Delsarte–Yudin bounds for 39 axes on ℝP² with the Riesz repulsion 1/r^(3/2)

N = 39 undirected axes in ℝ³ act as classical particles. Two at an angle θ have the distance r = sin θ. The energy E sums 1/r^(3/2) over all 741 pairs, and E₀ is its minimum.

Bounds are rounded outwards (lower ones down, upper ones up). Gaps come from the printed bounds, and shares of the gap are rounded so that they add up.

With t = cos²θ, a pair has f(t) = 1/(1 − t)^(3/4). The zonal polynomials of ℝP² are P₁ = (3t − 1)/2, P₂ = (35t² − 30t + 3)/8, P₃ = (231t³ − 315t² + 105t − 5)/16, P₄ = (6435t⁴ − 12012t³ + 6930t² − 1260t + 35)/128, P₅ = (46189t⁵ − 109395t⁴ + 90090t³ − 30030t² + 3465t − 63)/256, … By the addition theorem, each structure factor S_k = 1 + (2/39) Σ_pairs P_k(t) is a sum of squares. For h = Σ c_k P_k,
E = 760.5 c₀ − 19.5 h(1) + Σ_pairs (f − h) + 19.5 Σ_(k≥1) c_k S_k,
so E₀ ≥ 760.5 c₀ − 19.5 h(1) if h ≤ f and c₁, c₂, … ≥ 0.

Where should h touch f? The uniform moments are ⟨t^j⟩ = 1/3, 1/5, 1/7, 1/9, 1/11, 1/13, 1/15, 1/17, … If S₁ to S_m vanished, a particle's 38 partners would have Σ t^j = 39⟨t^j⟩ − 1 = 12, 34/5, 32/7, 10/3, 28/11, 2, 8/5, 22/17, … up to j = m. Rule m, the Gauss or Radau quadrature for these sums, puts w partners at each root t of a polynomial. As f's derivatives are nonnegative, its Hermite interpolant there is an h ≤ f. Each has c_k ≥ 0, and proves E₀ ≥ 19.5 Σ w f. The last column is the rule's own 1 + Σ w P_(m+1)(t), which no real configuration can make negative. All entries are calculated from the unrounded t and w.
m | polynomial | t (w) | f(t) | lower bound | S_(m+1)
1 | 19t − 6 | 6/19 (38) | 1.329 | 984 | −13
2 | t(30t − 17) | 0 (16.82), 17/30 (21.18) | 1.000, 1.872 | 1101 | −10
3 | 385t² − 310t + 29 | 0.108 (24.6), 0.697 (13.4) | 1.090, 2.449 | 1162.7 | −8.3
4 | t(609t² − 630t + 125) | 0 (10.65), 0.268 (17.98), 0.767 (9.37) | 1.000, 1.263, 2.980 | 1195.2 | −6.4
5 | 924t³ − 1155t² + 350t − 15 | 0.051 (17.3), 0.395 (13.5), 0.804 (7.19) | 1.040, 1.458, 3.394 | 1210.84 | −4.4
6 | t(1287t³ − 1848t² + 735t − 70) | 0 (7.47), 0.139 (13.79), 0.476 (10.61), 0.821 (6.13) | 1.000, 1.119, 1.623, 3.633 | 1216.68 | −1.5
7 | 23595t⁴ − 36036t³ + 16170t² − 2100t + 35 | 0.019 (11.04), 0.186 (11.43), 0.498 (9.61), 0.824 (5.92) | 1.015, 1.167, 1.677, 3.681 | 1217.50 | 4.5
At m = 8, the rule has a root outside (0, 1). Rule 7 has S₉ = 5.4, S₁₀ = −5.2, S₁₁ = 2.5, S₁₂ = −0.50, S₁₃ = 1.2.

For an explicit h of degree 4, round the nodes to 0, 0.25, 0.25, 0.75, 0.75 (doubled where h is tangent). Calculated unrounded and shown to 4 decimals, f's divided differences are
order 0: 1, 1.2408, 1.2408, 2.8284, 2.8284
order 1: 0.9632, 1.2408, 3.1752, 8.4853
order 2: 1.1103, 3.8689, 10.6201
order 3: 3.6781, 13.5024
order 4: 13.0991
h = 1 + 0.9632t + 1.1103t(t − 0.25) + 3.6781t(t − 0.25)² + 13.0991t(t − 0.25)²(t − 0.75)
= 1 + 0.3015t + 5.0022t² − 12.6959t³ + 13.0991t⁴
= 1.7427 + 2.3063 P₁ + 1.5831 P₂ + 0.8143 P₃ + 0.2606 P₄.
Here f − h = t(t − 0.25)²(t − 0.75)² f⁽⁵⁾(ξ)/120 ≥ 0, h(1) = 6.707 and E₀ ≥ 1194.

Rule 7 violates S₁₀ ≥ 0. Linear programs go further, with h ≤ f proved in interval arithmetic.
degree | k > 7 held at S_k ≈ 0 | nearest shells t (w) with w ≥ 0.01, uncertified | lower bound | next S_k ≤ −0.002 (k ≤ 24) | seconds
10 | 10 | 0.223 (8.47), 0.505 (9.17), 0.825 (5.88) | 1217.608 | S₁₁ = −3.8 | 0.07
11 | 10, 11 | 0.322 (4.67), 0.518 (8.01), 0.825 (5.83) | 1217.721 | S₁₂ = −2.6 | 0.07
12 | 10, 11, 12 | 0.406 (5.44), 0.542 (5.71), 0.826 (5.77) | 1217.805 | S₁₃ = −1.2 | 0.07
13 | 10, 11, 12, 13 | 0.435 (6.35), 0.558 (4.33), 0.826 (5.75) | 1217.834 | S₁₆ = −0.83 | 0.07
24 | 10, 11, 12, 13, 19, 20, 24 | 0.437 (6.4), 0.559 (4.2), 0.826 (5.75) | 1217.835 | – | 0.1

The best of 1000 numerical descents has, numerically, the point group Th, 5 kinds of site (12 + 12 + 6 + 6 + 3) and the Delaunay coordinations 5 (×6), 6 (×33), with t from 0 to 0.842. Its verified energy gives 1217.835 ≤ E₀ ≤ 1218.580. Random positions average 1942.9, so the correlation energy (the amount that the upper bound saves) is 724.3. Relative to the correlation energy, the gap is 32% at degree 1, 16% at 2, 7.7% at 3, 3.2% at 4, 1.1% at 5, 0.26% at 6, 0.15% at 7, 0.13% at 10, 0.12% at 11, 0.11% at 12, 0.10% at 13 and 0.10% at 24.

Of the remaining gap of 0.745, Σ (f − h) supplies 40.1% (all shares are uncertified, and from unrounded values). Here the trial's pairs are assigned to the relaxed optimum's nearest shell in t:
r | partners, relaxed | partners, trial | share of gap
0.417 | 5.75 | 5.85 | 38.3%
0.664 | 4.20 | 5.23 | 1.2%
0.750 | 6.40 | 5.69 | 0.3%
0.890 | 4.80 | 3.08 | under 0.1%
0.921 | 3.61 | 7.08 | under 0.1%
0.954 | 5.58 | 3.08 | 0.1%
0.995 | 4.95 | 2.62 | 0.2%
1.000 | 2.70 | 5.38 | under 0.1%
The S_k supply 59.9%, with 16.0% from those that the next table leaves out. Forbidding P_k at degree 24 adds the last column to the relative gap. A 0 means zero within the solvers' tolerance.
k | c_k | relaxed S_k | trial S_k | share of gap | loss
1 | 2.82 | 0 | 0 | 0% | 60%
2 | 2.31 | 0 | 6.0×10⁻⁵ | 0.4% | 28%
5 | 0.477 | 0 | 0.0068 | 8.5% | 2.5%
6 | 0.185 | 0 | 0.043 | 20.7% | 0.84%
7 | 0.0439 | 0 | 0.11 | 12.3% | 0.083%
8 | 0 | 5.7 | 5.6 | 0% | 0
9 | 0 | 1.4 | 1.0 | 0% | 0
10 | 0.00789 | 0 | 0.098 | 2.0% | 0.029%

No slack term can exceed the gap, so a ground state has every r ≥ 0.27 (by interval bounds on the last f − h; the trial's least is 0.397) and S₁ ≤ 0.745/(19.5c₁) ≤ 0.014.